Raising a 2-RDM bound without knowing the answer: the valence electrons of H₂Al···H···H with H1 1.67 Å from Al and 1.17 Å from H5

The reacting complex H₂Al···H···H, with H1 1.67 Å from Al and 1.17 Å from H5, in a straight line. Bond lengths in Å: Al–H3, Al–H4 1.55. We keep 7 electrons in 8 localized ROHF/def2-SVP orbitals of the doublet, and freeze the other 10. Filled in the mean field: 1 = σ(Al–H1–H5), 2 = σ(Al–H3), 3 = σ(Al–H4). Half filled: 4 = sp(Al) − s(H5). Empty: 5 = p(Al), 6 = σ*(Al–H3), 7 = σ*(Al–H4), 8 = σ*(H1–Al).

H = Σ h_pq E_pq + ½ Σ (pq|rs)(E_pq E_rs − δ_qr E_ps), where E_pq = a_p†a_q + b_p†b_q, and a and b annihilate up and down electrons. Our bounds are for this finite model, defined by these rounded integrals, with h_pq = h_qp, (pq|rs) = (qp|rs) = (rs|pq) and all others zero. Repulsion integrals under 15 were replaced by their mean field. All energies are in millihartree.
h11 = −2255, h22 = −2103, h33 = −2103, h44 = −1714, h55 = −1730, h66 = −1562, h77 = −1562, h88 = −1669, h12 = −37, h13 = −37, h14 = −98, h16 = −45, h17 = −45, h18 = −105, h23 = −50, h24 = −26, h26 = 2, h27 = −67, h28 = 34, h34 = −26, h36 = −67, h37 = 2, h38 = 34, h46 = −50, h47 = −50, h48 = 114, h67 = −34, h68 = 29, h78 = 29
(11|11) = 526, (11|22) = 212, (11|33) = 212, (11|44) = 380, (11|55) = 255, (11|66) = 234, (11|77) = 234, (11|88) = 453, (22|22) = 554, (22|33) = 230, (22|44) = 173, (22|55) = 278, (22|66) = 441, (22|77) = 265, (22|88) = 245, (33|33) = 554, (33|44) = 173, (33|55) = 278, (33|66) = 265, (33|77) = 441, (33|88) = 245, (44|44) = 472, (44|55) = 197, (44|66) = 186, (44|77) = 186, (44|88) = 322, (55|55) = 312, (55|66) = 278, (55|77) = 278, (55|88) = 269, (66|66) = 397, (66|77) = 277, (66|88) = 257, (77|77) = 397, (77|88) = 257, (88|88) = 427
(14|14) = 79, (18|18) = 104, (25|25) = 19, (26|26) = 99, (27|27) = 16, (35|35) = 19, (36|36) = 16, (37|37) = 99, (48|48) = 46, (56|56) = 21, (57|57) = 21, (58|58) = 23, (67|67) = 23, (68|68) = 19, (78|78) = 19
(11|14) = 26, (11|18) = 124, (11|24) = 18, (11|26) = 21, (11|28) = −27, (11|34) = 18, (11|37) = 21, (11|38) = −27, (11|48) = 24, (11|67) = −31, (22|14) = 38, (22|16) = 22, (22|18) = −18, (22|24) = −29, (22|26) = −102, (22|28) = 20, (22|36) = 33, (22|37) = 29, (22|46) = 30, (22|48) = −41, (22|67) = 24, (22|68) = −44, (22|78) = 26, (33|14) = 38, (33|17) = 22, (33|18) = −18, (33|26) = 29, (33|27) = 33, (33|34) = −29, (33|37) = −102, (33|38) = 20, (33|47) = 30, (33|48) = −41, (33|67) = 24, (33|68) = 26, (33|78) = −44, (44|14) = −81, (44|18) = 32, (44|24) = 20, (44|34) = 20, (44|48) = 80, (44|67) = −18, (55|14) = 45, (55|26) = 24, (55|37) = 24, (55|48) = −38, (66|14) = 41, (66|24) = −19, (66|26) = −72, (66|36) = 20, (66|37) = 23, (66|46) = 18, (66|48) = −38, (66|67) = 17, (66|68) = −25, (77|14) = 41, (77|26) = 23, (77|27) = 20, (77|34) = −19, (77|37) = −72, (77|47) = 18, (77|48) = −38, (77|67) = 17, (77|78) = −25, (88|14) = 34, (88|18) = 103, (88|26) = 18, (88|28) = −22, (88|37) = 18, (88|38) = −22, (88|67) = −19
(14|48) = −45, (15|58) = −15, (18|48) = 22, (24|26) = 16, (25|56) = 17, (26|28) = −21, (26|68) = 16, (34|37) = 16, (35|57) = 17, (37|38) = −21, (37|78) = 16

We want a good lower bound on the energy E of the lowest doublet, and will compare with a trial state only at the end. The variational 2-RDM (two-electron reduced density matrix) lower bound, or bootstrap, is a semidefinite program. Its unknowns are the one- and two-body moments (expectation values), and it minimizes ⟨H⟩ under conditions that the true state meets. The moments that it finds, the minimizer, need not be those of any state. They can be taken real, and averaged over spin rotations and the changes of orbitals' signs that leave H unchanged. For an open shell, averaging over rotations makes the program smaller but the bound weaker. We start with the sum rules ⟨N⟩ = 7, ⟨E_pq N⟩ = 7⟨E_pq⟩ and ⟨S²⟩ = ¾, and with ⟨O†O⟩ ≥ 0 for every O that removes two electrons (the P condition), adds two (Q) or moves one (G). At each step we try further conditions, going on to larger ones, up to a limit, if none gains much. We shortlist them by their results, and from that list keep the cheapest that gains at least half as much as the best.

For orbital 1, say, n1 = E11, m1 = 2 − n1, q1 = n1 − 1, S1 is its spin, and s1 projects on single occupation. Numbers are computed in floating point unless they are called proved. Proved bounds are rounded outwards. Unproved energies and gains can be off by 1 in their last digit, as we round them so that they add up. Working uses the printed numbers, an expectation value given without working uses the unrounded moments, and a 0 may be a small number rounded.

Step 1. P, Q and G give −9058.496. We show a few of the moments, rounded, in units of 10⁻⁴.
moment | meaning | minimizer
m1 | holes in σ(Al–H1–H5) | 417
n5 | electrons in p(Al) | 397
n8 | electrons in σ*(H1–Al) | 375
m1n8 | holes in σ(Al–H1–H5) times electrons in σ*(H1–Al) | 692
m2n6 | holes in σ(Al–H3) times electrons in σ*(Al–H3) | 489
m3n7 | holes in σ(Al–H4) times electrons in σ*(Al–H4) | 489
S1·S4 | spin correlation of σ(Al–H1–H5) and orbital 4 | −169
S4·S8 | spin correlation of orbital 4 and σ*(H1–Al) | −116
S5·S8 | spin correlation of p(Al) and σ*(H1–Al) | 68
E81² | a pair from σ(Al–H1–H5) to σ*(H1–Al) | −2185
E62² | a pair from σ(Al–H3) to σ*(Al–H3) | −1989
E73² | a pair from σ(Al–H4) to σ*(Al–H4) | −1989

Erdahl's T1 condition is ⟨O†O + OO†⟩ ≥ 0 for any sum O of products of three annihilators. The three-body terms cancel. T2 is like T1, but for products of a creator followed by two annihilators. The negative eigenvalues of the whole T1 matrix, over spin orbitals, add up to −3584 in those units, with most weight on products of the orbitals 148 (14%), 145 (5%), 246 (4%) and 347 (4%). Those of T2 add up to −15301, led by 1†14 (4%), 8†48 (3%), 4†18 (3%) and 8†18 (2%).

To find the numbered tests, we scan thousands of simple inequalities at the minimizer, and pick a few that it breaks, favouring short ones with a large estimated gain.

(1) Let T = S1 + S4 + S8, the spin of σ(Al–H1–H5), orbital 4 and σ*(H1–Al), and X = s4 − s1 − s8. If just 4 is singly occupied, X = 1 and a spin is left over, so T² ≥ ¾. Otherwise X ≤ 0. So T² ≥ ¾X.
⟨T² − ¾X⟩ = ⟨(3/2) s1 + (3/2) s8 + 2 S1·S4 + 2 S1·S8 + 2 S4·S8⟩ = (3/2)(67) + (3/2)(53) + 2(−169) + 2(6) + 2(−116) = −378, which is impossible.

(2) An odd number of electrons in orbital 4 leaves a net spin. With Y = q4 and T = 2 S1 + S4, Y + 2Tz is odd, so its square is at least 1, and averaging over rotations gives 3Y² + 4T² ≥ 3.
⟨Y²⟩ = ⟨1 − s4⟩ = 10000 − 9676 = 324
⟨T²⟩ = ⟨3 s1 + ¾ s4 + 4 S1·S4⟩ = 3(67) + ¾(9676) + 4(−169) = 6782
⟨3Y² + 4T² − 3⟩ = 3(324) + 4(6782) − 30000 = −1900, which is impossible.

T2′ extends T2 by letting each of its two squares add its own single annihilators, on any of the same orbitals, to O. Three sets in braces give the orbitals for each of O's three factors. Doublet or quartet limits O to that spin. We can ask that a few orbitals have a positive reduced density matrix, with only the electron numbers and spins that the other orbitals can complete. Its higher moments are new unknowns, shared with any other condition on those orbitals.
A condition's cost is its number of Lagrange multipliers: one for an equation or inequality, and r(r + 1)/2 for each spin block with r rows, which makes 6304 for P, Q and G. Its least eigenvalue is that of its matrix at the current minimizer, in the moments' units, with a row for each distinct product of operators. Its gain is the rise in the bound when we add it and solve again. A density matrix has a row for each allowed state. Higher moments are chosen to make the least eigenvalue as large as possible, even where kept conditions share them.
To search for good orbitals for a type of condition, we estimate the gains of many choices, solve with up to three of the most promising, and list the best. Other candidates may just take the orbitals of a numbered test. In all we solve with 12 conditions, and list 7.
condition | cost | least eigenvalue | gain
(1) alone | 1 | – | 0.926
density matrix of {1,4} | 15 | −20 | 0.770
quartet T2 on {1,4}†{1,4,8}{2,4,8} | 78 | −100 | 1.551
density matrix of {1,4,8} | 105 | −7.3 | 3.451
T1 on {4}{1,4,8}{1,2,3,8} | 151 | −97 | 2.749
T2 on {1,2,4}†{1,8}{1,4,8} | 345 | −97 | 1.695
T2′ on {1,2,4}†{1,4,8}{1,4,8} | 675 | −116 | 2.166
We keep the density matrix of {1,4,8}, and the bound rises to −9055.045.

Step 2. From here on we mostly pick moments that have changed a lot, or that a test below depends on.
moment | meaning | last minimizer | minimizer
s4 | orbital 4 singly occupied | 9676 | 9900
S2·S4 | spin correlation of σ(Al–H3) and orbital 4 | −37 | −62
S3·S4 | spin correlation of σ(Al–H4) and orbital 4 | −37 | −62
S5·S6 | spin correlation of p(Al) and σ*(Al–H3) | 25 | 14
E86 | an electron from σ*(Al–H3) to σ*(H1–Al) | −41 | −49

The negative eigenvalues of T1 add up to −2947, led by 246 (7%), 347 (7%), 248 (5%) and 348 (5%). Those of T2 add up to −13302, led by 2†24 (2%), 3†34 (2%), 1†28 (2%) and 1†38 (2%).

(3) The spin of orbital 4 can couple to σ(Al–H4) only while that holds one electron, and S3·S4 is −¾ in a singlet and ¼ in a triplet. So S3·S4 ≥ −¾ s3.
⟨¾ s3 + S3·S4⟩ = ¾(16) + (−62) = −50, which is impossible.

(4) An odd number of electrons in orbital 4 leaves a net spin. With Y = q4 and T = 2 S2 + 2 S3 + S4, Y + 2Tz is odd, so 3Y² + 4T² ≥ 3.
⟨Y²⟩ = ⟨1 − s4⟩ = 10000 − 9900 = 100
⟨T²⟩ = ⟨3 s2 + 3 s3 + ¾ s4 + 8 S2·S3 + 4 S2·S4 + 4 S3·S4⟩ = 3(16) + 3(16) + ¾(9900) + 8(1) + 4(−62) + 4(−62) = 7033
⟨3Y² + 4T² − 3⟩ = 3(100) + 4(7033) − 30000 = −1568, which is impossible.

(5) While p(Al) holds one electron, the other orbitals have spin 0 or 1, to make ½ in all. Then S5·S = ½(S² + S5² − (S − S5)²) is ¾ or −¼. So S5·S ≤ ¾ s5.
⟨S5·S⟩ = ⟨¾ s5 + S1·S5 + S2·S5 + S3·S5 + S4·S5 + S5·S6 + S5·S7 + S5·S8⟩ = ¾(165) + (−1) + 11 + 11 + 7 + 14 + 14 + 42 ≈ 222
⟨¾ s5 − S5·S⟩ = ¾(165) − 222 ≈ −98, which is impossible.

Braces limit O to some orbitals.
We solve with 27 conditions, and list 12. From a long list like this one we also drop some at random, but never the best of all.
condition | cost | least eigenvalue | gain
(5) alone | 1 | – | 0.093
density matrix of {3,4} | 15 | −8.3 | 0.118
(3) for every choice of orbitals | 56 | – | 0.148
density matrix of {2,3,4} | 105 | −6.0 | 0.392
T1 on {4}{1,4,8}{1,2,3,8} | 151 | −28 | 0.109
(4) for every choice of orbitals | 168 | – | 0.151
quartet T2 on {2,3,4,8} | 300 | −97 | 0.409
quartet T2 on {2,3,4,6,7}†{2,3,4,6,7}{3,4,6,7,8} | 2850 | −99 | 1.553
T1 on {2,3}{1,2,4,6,7,8}{1,3,4,6,7,8} | 2953 | −51 | 1.619
T1 on {1,2,3,4,6,7,8} | 6958 | −83 | 2.926
T2 on {2,3,6,7,8}†{2,3,6,7}{2,3,6,7,8} | 8535 | −95 | 1.517
T2′ on {2,3,4,6,7,8}†{2,3}{2,4,6,7,8} | 9486 | −98 | 1.971
The last addition has cut the gain of T1 on {4}{1,4,8}{1,2,3,8} from 2.749 to 0.109. We keep quartet T2 on {2,3,4,6,7}†{2,3,4,6,7}{3,4,6,7,8}, and the bound rises to −9053.492.

Step 3.
moment | meaning | last minimizer | minimizer
n8 | electrons in σ*(H1–Al) | 337 | 324
S1·S5 | spin correlation of σ(Al–H1–H5) and p(Al) | −1 | −58
S2·S4 | spin correlation of σ(Al–H3) and orbital 4 | −62 | 1
S3·S4 | spin correlation of σ(Al–H4) and orbital 4 | −62 | 1
E32 | an electron from σ(Al–H3) to σ(Al–H4) | 25 | 36

The negative eigenvalues of T1 add up to −1591, led by 148 (5%), 268 (5%), 378 (5%) and 158 (4%). Those of T2 add up to −7472, led by 8†15 (2%), 1†28 (2%), 1†38 (2%) and 1†26 (2%).

(6) The spin of p(Al) can couple to σ*(H1–Al) only while that holds one electron. So S5·S8 ≤ ¼ s8.
⟨¼ s8 − S5·S8⟩ = ¼(124) − 42 = −11, which is impossible.

(7) This tests the spins and occupations of σ(Al–H1–H5), p(Al) and σ*(H1–Al) with the T2 operators u = E58a1 and v = E51a8, writing (u,v) for ⟨u†v + vu†⟩.
(u,u) = ⟨n8 + ½ m1n5 − ½ m1n8 − ½ n5n8 − 2 S5·S8⟩ = 324 + ½(231) − ½(503) − ½(192) − 2(42) = 8
(v,v) = ⟨n8 + ½ m1n5 − ½ m1n8 − ½ n5n8 − 2 S1·S5⟩ = 324 + ½(231) − ½(503) − ½(192) − 2(−58) = 208
(u,v) = ⟨−½ n8 − ¼ m1n5 + ¼ m1n8 + ¼ n5n8 + S1·S5 − S1·S8 + S5·S8⟩ = −½(324) − ¼(231) + ¼(503) + ¼(192) + (−58) − 26 + 42 = −88
For O = 2u + v, (O,O) = 4(8) + 208 + 4(−88) = −112, which is impossible.

We solve with 6 conditions, and list 5.
condition | cost | least eigenvalue | gain
(7) with any coefficients | 3 | −26 | 0.034
density matrix of {5,8} | 15 | −5.7 | 0.018
T2′ on {1,2,4,8}†{1,2}{1,2,4,6,8} | 3181 | −76 | 0.684
quartet T2 on {1,2,3,4,6,7,8} | 10878 | −48 | 1.113
all of T1 | 15792 | −47 | 2.189
We keep quartet T2 on {1,2,3,4,6,7,8}, and the bound rises to −9052.379.

Step 4.
moment | meaning | last minimizer | minimizer
n5 | electrons in p(Al) | 205 | 141
m1n5 | holes in σ(Al–H1–H5) times electrons in p(Al) | 231 | 137
S1·S5 | spin correlation of σ(Al–H1–H5) and p(Al) | −58 | −37
E65² | a pair from p(Al) to σ*(Al–H3) | 70 | 64
E76² | a pair from σ*(Al–H3) to σ*(Al–H4) | 54 | 48

The negative eigenvalues of T1 add up to −485, led by 158 (8%), 246 (4%), 347 (4%) and 128 (4%). Those of T2 add up to −2493, led by 8†15 (2%), 6†26 (2%), 7†37 (2%) and 1†14 (2%).

We solve with 4 conditions, and list 3.
condition | cost | least eigenvalue | gain
density matrix of {1,3,4,8} | 944 | −0.62 | 0.605
quartet T2 on {1,3,4,5,6,7,8} | 10878 | −28 | 0.123
all of T1 | 15792 | −25 | 1.322
We keep all of T1, and the bound rises to −9051.057.

Step 5.
moment | meaning | last minimizer | minimizer
n5 | electrons in p(Al) | 141 | 99
S1·S5 | spin correlation of σ(Al–H1–H5) and p(Al) | −37 | 5
S4·S5 | spin correlation of orbital 4 and p(Al) | −59 | −19
E84 | an electron from orbital 4 to σ*(H1–Al) | −309 | −297
E76² | a pair from σ*(Al–H3) to σ*(Al–H4) | 48 | 33

The whole T1 matrix has hardly any negative part. The negative eigenvalues of T2 add up to −720, led by 6†26 (5%), 7†37 (5%), 8†18 (4%) and 1†18 (4%).

We solve with 9 conditions, and list 7.
condition | cost | least eigenvalue | gain
density matrix of {1,3,4,8} | 944 | −0.44 | 0.347
density matrices of {1,2,4,8} and {1,3,4,8} | 1888 | −0.44 | 0.718
T1 on {1,2,3,4,5,6} | 2695 | 1.8 | 0.000
T2′ on {1,2,3,7}†{1,3,7}{2,3,7,8} | 4761 | −15 | 0.055
quartet T2 on {2,3,5,6,7}†{2,4,5,6,7,8}{3,4,5,6,7,8} | 5565 | −0.50 | 0.001
quartet T2 | 25200 | −5.5 | 0.042
T2′ on {1,2,3,6,7,8}†{1,2,3,6,7,8}{2,3,4,6,7,8} | 51957 | −54 | 0.789
We keep the density matrices of {1,2,4,8} and {1,3,4,8}, and the bound rises to −9050.339.

We stop here, as the conditions' gains have become small next to their total so far.

How much is still missing? The bound has risen by 8.157, while the sum of T2's negative eigenvalues, in units of 10⁻⁴, has gone from −15301 to −388. But that sum can't see what T2 itself misses, so a small one doesn't mean a small gap. To know, we need an upper bound.
A configuration lists the number of electrons in each orbital. The upper bound comes from a trial state, here the lowest doublet eigenvector, at −9049.330. Its main configurations, with their weights rounded down, are 22210000 96.1%, 12210001 0.96%, 02210002 0.75%, 20210200 0.75%, 22010020 0.75%, 20210101 0.07%. So the gap was 9.166 and is now 1.009, with 89% of it closed.

These five additions cost 31513. Leaving out each addition in turn would lose 0.000, 0.000, 0.185, 0.836 and 0.718. So quartet T2 on {2,3,4,6,7}†{2,3,4,6,7}{3,4,6,7,8}, for one, could now be dropped. For comparison, P, Q and G would leave 2.295 with all of T1 at a cost of 15792, or 0.115 with all of T2′ at a cost of 164856.

For the member of the multiplet with Sz = S, which S₊ annihilates, instead of the average over rotations, P, Q and G alone would cost 18200 and leave an energy gap of 4.439.

For the conditions that we kept, the Lagrange multipliers write H as a constant plus terms with nonnegative expectation values (a sum-of-squares certificate, too long to print). Rounding them and the trial state, checking in exact arithmetic and rounding the result outwards proves −9050.339 ≤ E ≤ −9049.330.
Evaluating the certificate in the trial state shows where the remaining gap is, rounded so as to add up: 0.087 in P, 0.027 in Q, 0.217 in G, 0.002 in the density matrix of {1,4,8}, 0.171 in quartet T2 on {1,2,3,4,6,7,8}, 0.301 in all of T1 and 0.204 in the density matrices of {1,2,4,8} and {1,3,4,8}. The other condition has under 0.001.